Magnetization curves of an Ising model on the stuffed kagome lattice, with J₁, J₁′, J₂′ and J₃

The infinite stuffed kagome lattice consists of the integer points (x, y), of type A where x and y are both even and B elsewhere, with metric R² = x² + xy + y². Each site has a spin σ = ±1, and H = Σ J σᵢσⱼ, counting each pair once, with couplings labelled by symmetry class.

class | R² | example | pairs per site
1 | 1 | (0,0) to (1,0), A–B | 3/2
1′ | 1 | (1,0) to (0,1), B–B | 3/2
2′ | 3 | (−1,0) to (0,1), B–B | 3/2
3 | 4 | (0,1) to (2,1), B–B, ends share no class-1 neighbours | 3/2

Bound the least energy per site E₀ at each magnetization M from 0 to 1, for (J₁, J₁′, J₂′, J₃) = (3, 3, −1, −1), (12, 3, 2, 3), (8, 8, 1, 2), (20, 10, 21, 10) and (3, 2, 3, 2).

With spatial averages M = ⟨σ⟩ and C = ⟨σᵢσⱼ⟩, the energy per site is E = (3/2)J₁C₁ + (3/2)J₁′C₁′ + (3/2)J₂′C₂′ + (3/2)J₃C₃. An inequality that holds in every state of a small cluster can be averaged over all the cluster's symmetry images. That makes it a linear constraint on these moments in any configuration, periodic or not. Below, a, b, c, … are the values on a cluster's sites, in order, and brackets give the classes of their pairs. Coexisting domains of two structures attain the chord between their points (M, E). Kanamori's method proves a chord to be E₀ by writing E minus the chord as a sum of nonnegative terms. Overall M = (M_A + 3M_B)/4.

For (3, 3, −1, −1), E = (9/2)C₁ + (9/2)C₁′ − (3/2)C₂′ − (3/2)C₃. A search of periodic cells suggests these structures, with moments (M_A, M_B, C₁, C₁′, C₂′, C₃):
I: σ = +1 only where x − y ≡ 0 mod 3 (12-site √3×√3 cell); (−1/3, −1/3, −1/3, −1/3, 1, −1/3); M = −1/3, E = −4
II: σ = −1 only where x − y ≡ 0 mod 3 (12-site √3×√3 cell); (1/3, 1/3, −1/3, −1/3, 1, −1/3); M = 1/3, E = −4
III: σ = −1 on type A and σ = +1 on type B; (−1, 1, −1, 1, 1, 1); M = 1/2, E = −3
IV: σ = +1 everywhere; (1, 1, 1, 1, 1, 1); M = 1, E = 6

On the right triangle a (1,0), b (0,1), c (2,1) [types BBB; ab in class 1′; ac in 2′; bc in 3], ⟨(a+b−c)²⟩ = 3 + 2C₁′ − 2C₂′ − 2C₃ ≥ 1, as the sum is odd, so L₁ = 1 + C₁′ − C₂′ − C₃ ≥ 0.
On the equilateral triangle a (1,0), b (0,1), c (1,1) [types BBB; all pairs in class 1′], (a+b+c)² ≥ 1 gives L₂ = 1 + 3C₁′ ≥ 0.
On (0,0), (1,0), (0,1) [types ABB; ab, ac in 1; bc in 1′], (a+b+c)² ≥ 1 gives L₃ = 1 + 2C₁ + C₁′ ≥ 0.
Chord I–II is exact, as E + 4 = (3/2)L₁ + (1/4)L₂ + (9/4)L₃ ≥ 0.
On (0,0), (1,0) [types AB; in class 1], L₄ = ⟨(1−a)(1−b)⟩ = 1 − M_A − M_B + C₁ ≥ 0.
On (1,0), (0,1) [types BB; in class 1′], L₅ = ⟨(1−a)(1−b)⟩ = 1 − 2M_B + C₁′ ≥ 0.
Chord II–III is exact, as E − (6M − 6) = (3/2)L₁ + (3/2)L₃ + (3/2)L₄ + (3/2)L₅ ≥ 0.
Chord III–IV is exact, as E − (18M − 12) = (3/2)L₁ + (9/2)L₄ + 3L₅ + 3(1 − M_B) ≥ 0.

So in a field, with energy E − hM, M = 1/3 for 0 < h < 6, M = 1/2 for 6 < h < 18 and M = 1 for h > 18. A linear program at fixed M also bounds E₀, starting from the range that the one-site moments leave each term alone (Fréchet's inequalities). The table gives its bound at the M of II and III as larger clusters are admitted, and the worst gap there, relative to the 14/3 by which II beats a random arrangement with the same M, which has E = 2/3.

M | 1/3 | 1/2 | gap
each term alone (Fréchet) | −6 | −3 | 43%
plus L on ≤ 3 sites | −4 | −3 | 0

For (12, 3, 2, 3), E = 18C₁ + (9/2)C₁′ + 3C₂′ + (9/2)C₃. The candidates are:
V: σ = +1 only at (0,0), (1,1), (2,1), (1,2), (3,2), (2,3), (3,3), with periods (4,0), (0,4) (16-site 2×2 cell); (−1/2, 0, −1/2, 0, 0, −1); M = −1/8, E = −27/2
VI: σ = −1 only at (0,0), (1,1), (2,1), (1,2), (3,2), (2,3), (3,3), with periods (4,0), (0,4) (16-site 2×2 cell); (1/2, 0, −1/2, 0, 0, −1); M = 1/8, E = −27/2
III: M = 1/2, E = −6
IV: M = 1, E = 30

On the sites of L₁, (b+c−a)² ≥ 1 gives L₆ = 1 − C₁′ − C₂′ + C₃ ≥ 0.
On (−1,0), (0,0), (0,1) [types BAB; ab, bc in 1; ac in 2′], (a+b+c)² ≥ 1 gives L₇ = 1 + 2C₁ + C₂′ ≥ 0.
Chord V–VI is exact, as E + 27/2 = (21/4)L₃ + (3/4)L₆ + (15/4)L₇ + (15/4)(1 + C₃) ≥ 0.
On (0,1), (2,1) [types BB; in class 3], L₈ = ⟨(1−a)(1−b)⟩ = 1 − 2M_B + C₃ ≥ 0.
On the rhombus a (0,0), b (1,0), c (−1,1), d (0,1) [types ABBB; ab, ac, ad in 1; bd, cd in 1′; bc in 2′], ⟨(a+b+c+d−1)²⟩ = 5 − 2M_A − 6M_B + 6C₁ + 4C₁′ + 2C₂′ ≥ 1, so L₉ = 2 − M_A − 3M_B + 3C₁ + 2C₁′ + C₂′ ≥ 0.
Chord VI–III is exact, as E − (20M − 16) = L₄ + (7/2)L₆ + (5/2)L₇ + L₈ + 4L₉ ≥ 0.
On (−1,0), (0,1) [types BB; in class 2′], L₁₀ = ⟨(1−a)(1−b)⟩ = 1 − 2M_B + C₂′ ≥ 0.
Chord III–IV is exact, as E − (72M − 42) = (9/2)L₁ + 18L₄ + 9L₈ + (15/2)L₁₀ + 3(1 − M_B) ≥ 0.
So M = 1/8 for 0 < h < 20, M = 1/2 for 20 < h < 72 and M = 1 for h > 72. At M = 1/8 the linear program's bound, with Fréchet's inequalities always kept, drops from −27/2 to −69/4 without L₇. No other single L matters there.

For (8, 8, 1, 2), E = 12C₁ + 12C₁′ + (3/2)C₂′ + 3C₃. The candidates are:
V: M = −1/8, E = −9
VI: M = 1/8, E = −9
II: M = 1/3, E = −15/2
VII: σ = −1 only at (0,1), (3,1), (1,2), with periods (2,2), (−2,4) (12-site √3×√3 cell); (1, 1/3, 1/3, −1/3, 1, −1/3); M = 1/2, E = 1/2
VIII: σ = −1 only at (1,−1), (−1,0), (3,0), (0,1), (0,3), (3,3), with periods (6,0), (0,6) (36-site 3×3 cell); (1, 5/9, 5/9, 1/9, 1/3, 1/9); M = 2/3, E = 53/6
IX: σ = −1 only at (0,−1), (3,−1), (0,1), (3,2), (0,3), with periods (6,0), (0,6) (36-site 3×3 cell); (1, 17/27, 17/27, 7/27, 7/27, 7/27); M = 13/18, E = 71/6
IV: M = 1, E = 57/2

On a (1,0), b (0,1), c (1,1), d (2,1), e (1,2) [types BBBBB; ab, ac, bc, cd, ce, de in 1′; ad, be in 2′; ae, bd in 3], ⟨(a+b+c+d+e)²⟩ = 5 + 12C₁′ + 4C₂′ + 4C₃ ≥ 1, so L₁₁ = 1 + 3C₁′ + C₂′ + C₃ ≥ 0.
Chord V–VI is exact, as E + 9 = 6L₃ + (3/4)L₆ + (9/4)L₁₁ ≥ 0.
On (0,1), (1,1), (2,1) [types BBB; ab, bc in 1′; ac in 3], (a+b+c)² ≥ 1 gives L₁₂ = 1 + 2C₁′ + C₃ ≥ 0.
Chord VI–II is exact, as E − ((36/5)M − 99/10) = (33/10)L₃ + (3/10)L₆ + (9/5)L₉ + (27/10)L₁₂ ≥ 0.
On the sites of L₁₁, ⟨(a+b+c+d+e−2)²⟩ = 9 − 20M_B + 12C₁′ + 4C₂′ + 4C₃ ≥ 1, so L₁₃ = 2 − 5M_B + 3C₁′ + C₂′ + C₃ ≥ 0.
Chord II–VII is exact, as E − (48M − 47/2) = 12L₄ + 6L₅ + L₈ + 2L₁₃ + (1/2)(1 − C₂′) ≥ 0.
Chord VII–VIII is exact, as E − (50M − 49/2) = 12L₄ + (15/2)L₅ + (3/2)L₈ + (3/2)L₁₃ + (1/2)(1 − M_A) ≥ 0.
On a cluster of 12 sites, optimized weights (not listed), checked on all 2¹² states, give L₁₄ = 59 − 114M_B − 18C₁ + 51C₁′ + 18C₂′ + 24C₃ ≥ 0.
Chord VIII–IX is exact, as E − (54M − 163/6) = (27/2)L₄ + (31/4)L₅ + L₈ + (1/12)L₁₄ ≥ 0.
Chord IX–IV is exact, as E − (60M − 63/2) = 12L₄ + 12L₅ + 3L₈ + (3/2)L₁₀ + 3(1 − M_A) ≥ 0.
So M = 1/8 for 0 < h < 36/5, M = 1/3 for 36/5 < h < 48, M = 1/2 for 48 < h < 50, M = 2/3 for 50 < h < 54, M = 13/18 for 54 < h < 60 and M = 1 for h > 60.

For (20, 10, 21, 10), E = 30C₁ + 15C₁′ + (63/2)C₂′ + 15C₃. The candidates are:
X: σ = −1 only where 3x + y ≡ 0, 1, 3, 4 mod 8 (16-site cell); (0, 0, −1/3, 0, −1/3, −2/3); M = 0, E = −61/2
VI: M = 1/8, E = −30
XI: σ = −1 only at (1,0), (3,0), (0,1), (3,1), (0,3), (1,3), with periods (2,2), (4,−4) (16-site cell); (1, 0, 0, 0, −1/3, −2/3); M = 1/4, E = −41/2
XII: σ = −1 only at (1,0), (0,1), (1,1), with periods (2,2), (−2,4) (12-site √3×√3 cell); (1, 1/3, 1/3, 1/3, −1/3, −1/3); M = 1/2, E = −1/2
XIII: σ = −1 only at (−3,0), (−1,1), (0,1), (3,1), (3,2), (0,3), with periods (6,−2), (2,4) (28-site √7×√7 cell); (1, 3/7, 3/7, 1/7, −1/7, −1/7); M = 4/7, E = 117/14
XIV: σ = −1 only at (1,0), (3,0), (0,1), (0,3), (3,3), (1,5), with periods (4,−4), (2,6) (32-site cell); (1, 1/2, 1/2, 1/6, 0, 0); M = 5/8, E = 35/2
IX: M = 13/18, E = 209/6
IV: M = 1, E = 183/2

On the sites of L₁, (a+b+c)² ≥ 1 gives L₁₅ = 1 + C₁′ + C₂′ + C₃ ≥ 0.
On the centred triangle a (1,−1), b (−1,0), c (0,0), d (0,1) [types BBAB; ac, bc, cd in 1; ab, ad, bd in 2′], ⟨(a+b+c+d−1)²⟩ = 5 − 2M_A − 6M_B + 6C₁ + 6C₂′ ≥ 1, so L₁₆ = 2 − M_A − 3M_B + 3C₁ + 3C₂′ ≥ 0.
Chord X–VI is exact, as E − (4M − 61/2) = (27/2)L₇ + 15L₁₅ + L₁₆ ≥ 0.
On the rectangle a (1,0), b (0,1), c (2,1), d (1,2) [types BBBB; ab, cd in 1′; ac, bd in 2′; ad, bc in 3], ⟨(a+b+c+d−1)²⟩ = 5 − 8M_B + 4C₁′ + 4C₂′ + 4C₃ ≥ 1, so L₁₇ = 1 − 2M_B + C₁′ + C₂′ + C₃ ≥ 0.
Chord VI–XI is exact, as E − (76M − 79/2) = (27/2)L₄ + (3/2)L₁₅ + (11/2)L₁₆ + (27/2)L₁₇ ≥ 0.
Chord XI–XII is exact, as E − (80M − 81/2) = (27/2)L₄ + (11/2)L₁₆ + 15L₁₇ + (1 − M_A) ≥ 0.
Chord XII–XIII is exact, as E − (124M − 125/2) = 30L₄ + (33/2)L₁₀ + 15L₁₇ + (1 − M_A) ≥ 0.
Chord XIII–XIV is exact, as E − ((512/3)M − 535/6) = 30L₄ + 10L₈ + (53/2)L₁₀ + 5L₁₃ + (38/3)(1 − M_A) ≥ 0.
On a cluster of 13 sites, optimized weights (not listed), checked on all 2¹³ states, give L₁₈ = 53 − 120M_B + 42C₁′ + 21C₂′ + 24C₃ ≥ 0.
Chord XIV–IX is exact, as E − ((1248/7)M − 1315/14) = 30L₄ + (45/7)L₈ + 24L₁₀ + (5/14)L₁₈ + (102/7)(1 − M_A) ≥ 0.
Chord IX–IV is exact, as E − (204M − 225/2) = 30L₄ + 15L₅ + 15L₈ + (63/2)L₁₀ + 21(1 − M_A) ≥ 0.
So M = 0 for 0 < h < 4, M = 1/8 for 4 < h < 76, M = 1/4 for 76 < h < 80, M = 1/2 for 80 < h < 124, M = 4/7 for 124 < h < 512/3, M = 5/8 for 512/3 < h < 1248/7, M = 13/18 for 1248/7 < h < 204 and M = 1 for h > 204. At M = 1/8 the linear program's bound drops from −30 to −63/2 without L₁₆. No other single L matters there.

For (3, 2, 3, 2), E = (9/2)C₁ + 3C₁′ + (9/2)C₂′ + 3C₃. The candidates are:
V: M = −1/8, E = −21/4
VI: M = 1/8, E = −21/4
XII: M = 1/2, E = 0
XIII: M = 4/7, E = 9/7
XIV: M = 5/8, E = 11/4
IX: M = 13/18, E = 50/9
IV: M = 1, E = 15

Chord V–VI is exact, as E + 21/4 = (9/4)L₇ + (3/8)L₁₁ + (15/8)L₁₅ + (3/4)(1 + C₃) ≥ 0.
Chord VI–XII is exact, as E − (14M − 7) = 3L₄ + (1/2)L₁₆ + 3L₁₇ ≥ 0.
Chord XII–XIII is exact, as E − (18M − 9) = (9/2)L₄ + (3/2)L₁₀ + 3L₁₇ ≥ 0.
Chord XIII–XIV is exact, as E − ((82/3)M − 43/3) = (9/2)L₄ + 2L₈ + (7/2)L₁₀ + L₁₃ + (7/3)(1 − M_A) ≥ 0.
Chord XIV–IX is exact, as E − ((202/7)M − 107/7) = (9/2)L₄ + (9/7)L₈ + 3L₁₀ + (1/14)L₁₈ + (19/7)(1 − M_A) ≥ 0.
Chord IX–IV is exact, as E − (34M − 19) = (9/2)L₄ + 3L₅ + 3L₈ + (9/2)L₁₀ + 4(1 − M_A) ≥ 0.
So M = 1/8 for 0 < h < 14, M = 1/2 for 14 < h < 18, M = 4/7 for 18 < h < 82/3, M = 5/8 for 82/3 < h < 202/7, M = 13/18 for 202/7 < h < 34 and M = 1 for h > 34.

The searches whose results were kept took 1 s.